Is the CCSD density matrix that of any state? Silabenzene (C₅H₆Si) with C3–H3 and C4–H5 at 1.6 Å, (10e, 10o)

The model geometry is planar C2v, with these bond lengths in Å: C1–C2, C1–C5 1.39; C2–C3, C4–C5 1.38; Si–C3, Si–C4 1.80; C1–H1 1.08; C2–H2, C5–H6 1.08; C3–H3, C4–H5 1.08; Si–H4 1.45. Angles: C5–C1–C2 126°, C3–C2–C1 126°, H2–C2–C1 116°, H3–C3–C2 118°. From there C3–H3 and C4–H5 are set to 1.6 Å, the pieces moving rigidly. H is the Coulomb Hamiltonian of 10 electrons in the 10 natural orbitals of a ¹A₁ CASSCF/6-31G solution, with 20 inner orbitals (12 a₁, 1 b₁, 7 b₂) kept full. This finite model is defined by its integrals in double precision, and its lower bounds say nothing about the continuum.

Orbitals (C2v labels; main atomic weights):
1 (b₁): π(C–C, Si–C); C2/C5 2p 42%, C3/C4 2p 27%, C1 2p 23%
2 (a₁): σ(C3–H3, C4–H5); H3/H5 1s 45%, C3/C4 2p 40%
3 (b₂): σ(C3–H3, C4–H5); H3/H5 1s 51%, C3/C4 2p 41%
4 (a₂): π(C2–C3, C4–C5); C3/C4 2p 52%, C2/C5 2p 48%
5 (b₁): π(C–C, Si–C); Si 3p 38%, C1 2p 29%, C3/C4 2p 24%
6 (b₁): π*(C–C, Si–C); Si 3p 44%, C1 2p 25%, C3/C4 2p 21%
7 (a₂): π*(C2–C3, C4–C5); C2/C5 2p 52%, C3/C4 2p 48%
8 (a₁): σ*(C3–H3, C4–H5); H3/H5 1s 54%, C3/C4 2p 31%
9 (b₂): σ*(C3–H3, C4–H5); H3/H5 1s 48%, C3/C4 2p 39%
10 (b₁): π*(C–C, Si–C); C2/C5 2p 41%, C3/C4 2p 28%, C1 2p 22%

The determinant Φ with occupations |2222200000⟩ lies at −481.4219 hartree. E is H's lowest singlet eigenvalue, in millihartree (mEh) from there, and −E will be called the correlation energy. Which positivity conditions do the CCSD moments break, and does that take the CCSD energy below E?

Energy bounds are rounded outwards (lower ones down, upper ones up), and the Hartree–Fock, MP2, CCSD and CCSD(T) energies towards E. The bounds' gaps, and the percentages that follow, come from the printed numbers.

⟨H⟩ is linear in the one- and two-electron density matrices (the moments), so its minimum under conditions that every state obeys is a lower bound, here certified in interval arithmetic. The minimizing moments are called the optimum. With annihilators a, occupations n = a†a and their total N, ⟨B†B⟩ ≥ 0 for any linear combination B of monomials aa (D), a†a† (Q) or a†a (G). For aaa (T1) or a†aa (T2), the three-electron terms cancel in ⟨B†B + BB†⟩ ≥ 0. The moments are spin-invariant, and obey the sum rules ⟨X(N − 10)⟩ = ⟨XS_z⟩ = 0 for X = 1 or a†a.

Full CI (4,956 ¹A₁ functions) gives a state Ψ with the leading weights |2222200000⟩ 0.793, |2112200110⟩ 0.032, |2221111000⟩ 0.031, |2222020000⟩ 0.027, |2220202000⟩ 0.018, |1221201001⟩ 0.014. Ψ proves E ≤ −155.220 and is numerically exact, so a lower bound's gap to that is its own slack. MP2, CCSD (iterated from the CISD amplitudes) and CCSD(T) are floating-point values for the same H, on the restricted Hartree–Fock solution that Φ relaxes to. Its HOMO–LUMO gap is 0.40 hartree. In mEh from Φ, it lies at −0.136, MP2 at −93.569, CCSD at −153.851 and CCSD(T) at −155.096.

The CCSD moments are symmetrized matrix elements between its left (Λ) and right states. They obey the sum rules and give its energy, but since the two states differ, squares need not be positive. Like the optima, they are uncertified. In this selection, n with no arrow counts both spins, and S is an orbital's spin.
rounded mean of | Ψ | CCSD | DQG+T1+T2 | DQG
n₁ | 1.952 | 1.952 | 1.950 | 1.938
n₂ | 1.918 | 1.919 | 1.917 | 1.912
n₃ | 1.913 | 1.914 | 1.912 | 1.905
n₄ | 1.891 | 1.892 | 1.888 | 1.880
n₅ | 1.875 | 1.874 | 1.871 | 1.856
n₆ | 0.125 | 0.125 | 0.128 | 0.141
n₇ | 0.111 | 0.109 | 0.114 | 0.125
n₈ | 0.087 | 0.086 | 0.088 | 0.096
n₉ | 0.082 | 0.081 | 0.083 | 0.088
n₁₀ | 0.047 | 0.047 | 0.048 | 0.059
a†₆↑a†₆↓a₅↓a₅↑ | −0.170 | −0.174 | −0.171 | −0.172
a†₇↑a†₇↓a₄↓a₄↑ | −0.139 | −0.143 | −0.140 | −0.141
a†₈↑a†₈↓a₃↓a₃↑ | −0.103 | −0.102 | −0.104 | −0.130
S₂·S₃ | −0.027 | −0.029 | −0.027 | −0.016
S₄·S₆ | −0.025 | −0.024 | −0.025 | −0.033

An eigenvalue is the least value of a condition's mean square over B with coefficients of norm 1. For the CCSD moments:
condition | eigenvalue | its operator B
D | −0.0010 | 0.69 a₇↓a₆↑ − 0.69 a₇↑a₆↓ + 0.10 a₅↓a₄↑ − 0.10 a₅↑a₄↓ + …
Q | −0.0010 | 0.69 a†₄↑a†₅↓ − 0.69 a†₄↓a†₅↑ + 0.10 a†₆↑a†₇↓ − 0.10 a†₆↓a†₇↑ + …
G | −0.00099 | 0.48 a†₅↑a₆↑ + 0.48 a†₅↓a₆↓ + 0.43 a†₄↑a₇↑ + 0.43 a†₄↓a₇↓ − 0.20 a†₃↑a₉↑ + …
T1 | above −10⁻⁵ | –
T2 | −0.0016 | 0.43 n₆↑a₅↑ + 0.43 n₆↓a₅↑ + 0.29 a†₇↓a₆↓a₄↑ − 0.26 a†₅↓a₆↓a₆↑ + 0.24 n₇↑a₅↑ + …

CCSD violates D, for example on orbitals 4 [π(C2–C3, C4–C5)], 5 [π(C–C, Si–C)], 6 [π*(C–C, Si–C)] and 7 [π*(C2–C3, C4–C5)]. Take B₁ = a₅↓a₄↑, B₂ = a₅↑a₄↓ and B₃ = a₇↓a₆↑.
rounded mean of | Ψ | CCSD
B₁†B₁ = n₄↑n₅↓ | 0.8975 | 0.8958
B₂†B₂ = n₄↓n₅↑ | 0.8975 | 0.8958
B₃†B₃ = n₆↑n₇↓ | 0.0146 | 0.0123
B₁†B₂ = a†₄↑a†₅↓a₅↑a₄↓ | −0.0058 | −0.0069
B₁†B₃ = a†₄↑a†₅↓a₇↓a₆↑ | −0.1024 | −0.1025
B₂†B₃ = a†₄↓a†₅↑a₇↓a₆↑ | 0.0273 | 0.0317
For B = 3B₁ − B₂ + 24B₃, the last column gives ⟨B†B⟩ = 9×0.8958 + 0.8958 + 576×0.0123 + 6×0.0069 − 144×0.1025 − 48×0.0317 = −0.1974, against 1.3634 in Ψ.

CCSD violates Q, for example on orbitals 1, 5 [π(C–C, Si–C)] and 6 [π*(C–C, Si–C)]. Take B₁ = a†₆↑a†₆↓, B₂ = a†₅↑a†₅↓ and B₃ = a†₁↑a†₁↓.
rounded mean of | Ψ | CCSD
B₁†B₁ = (1−n₆↑)(1−n₆↓) = 1 − n₆↑ − n₆↓ + n₆↑n₆↓ | 0.90990 | 0.90923
B₂†B₂ = (1−n₅↑)(1−n₅↓) = 1 − n₅↑ − n₅↓ + n₅↑n₅↓ | 0.03498 | 0.03450
B₃†B₃ = (1−n₁↑)(1−n₁↓) = 1 − n₁↑ − n₁↓ + n₁↑n₁↓ | 0.00704 | 0.00620
B₁†B₂ = a₆↓a₆↑a†₅↑a†₅↓ = a†₅↑a†₅↓a₆↓a₆↑ | −0.17008 | −0.17404
B₁†B₃ = a₆↓a₆↑a†₁↑a†₁↓ = a†₁↑a†₁↓a₆↓a₆↑ | −0.03293 | −0.02928
B₂†B₃ = a₅↓a₅↑a†₁↑a†₁↓ = a†₁↑a†₁↓a₅↓a₅↑ | 0.00900 | 0.00869
For B = B₁ + 6B₂ − 3B₃, the last column gives ⟨B†B⟩ = 0.90923 + 36×0.03450 + 9×0.00620 − 12×0.17404 + 6×0.02928 − 36×0.00869 = −0.01861, against 0.06516 in Ψ.

CCSD violates G, for example on orbitals 4 [π(C2–C3, C4–C5)], 5 [π(C–C, Si–C)], 6 [π*(C–C, Si–C)], 7 [π*(C2–C3, C4–C5)] and 10 [π*(C–C, Si–C)]. Take B₁ = a†₁₀↑a₄↓, B₂ = a†₅↑a₇↓ and B₃ = a†₄↑a₆↓.
rounded mean of | Ψ | CCSD
B₁†B₁ = n₄↓(1−n₁₀↑) = n₄↓ − n₄↓n₁₀↑ | 0.928210 | 0.927181
B₂†B₂ = (1−n₅↑)n₇↓ = n₇↓ − n₅↑n₇↓ | 0.005486 | 0.002763
B₃†B₃ = (1−n₄↑)n₆↓ = n₆↓ − n₄↑n₆↓ | 0.005086 | 0.002360
B₁†B₂ = a†₄↓a₁₀↑a†₅↑a₇↓ = −a†₄↓a†₅↑a₁₀↑a₇↓ | 0.013358 | 0.012577
B₁†B₃ = a†₄↓a₁₀↑a†₄↑a₆↓ = a†₄↑a†₄↓a₁₀↑a₆↓ | 0.007751 | 0.006740
B₂†B₃ = a†₇↓a₅↑a†₄↑a₆↓ = −a†₄↑a†₇↓a₆↓a₅↑ | 0.002296 | 0.002555
For B = B₁ − 104B₂ + 110B₃, the last column gives ⟨B†B⟩ = 0.927181 + 10816×0.002763 + 12100×0.002360 − 208×0.012577 + 220×0.006740 − 22880×0.002555 = −0.223827, against 68.199662 in Ψ.

The lower bounds L are:
conditions | L | gap over −E | seconds
DQ | −2509.846 | 1517% | 0.5
DQG | −178.136 | 15% | 0.6
DQG+T1 | −163.541 | 5.4% | 1.6
DQG+T1+T2 | −156.566 | 0.87% | 14
Each comes with an identity ⟨H⟩ − L = a sum of squares, which holds for any moments that obey the sum rules. Split by condition, the certificates found give, in mEh:
certificate | moments | D | Q | G | T1 | T2 | rounding | ⟨H⟩ − L
DQ | Ψ | 1122.195 | 1232.431 | – | – | – | 0.000 | 2354.626
DQ | CCSD | 1123.642 | 1232.353 | – | – | – | 0.000 | 2355.995
DQG | Ψ | 3.882 | 2.537 | 16.496 | – | – | 0.001 | 22.916
DQG | CCSD | 3.568 | 2.268 | 18.449 | – | – | 0.000 | 24.285
DQG+T1 | Ψ | 0.402 | 0.130 | 3.593 | 4.195 | – | 0.001 | 8.321
DQG+T1 | CCSD | 0.225 | 0.054 | 4.765 | 4.646 | – | 0.000 | 9.690
DQG+T1+T2 | Ψ | 0.047 | 0.062 | 0.402 | 0.048 | 0.785 | 0.002 | 1.346
DQG+T1+T2 | CCSD | −0.034 | −0.042 | 0.902 | 0.041 | 1.847 | 0.001 | 2.715

CCSD is at least 1.369 mEh above E (about 0.88% of −E), although no state has its moments. CCSD(T) is at least 0.124 mEh above E (about 0.080% of −E). MP2 is at least 61.651 mEh above E (about 40% of −E).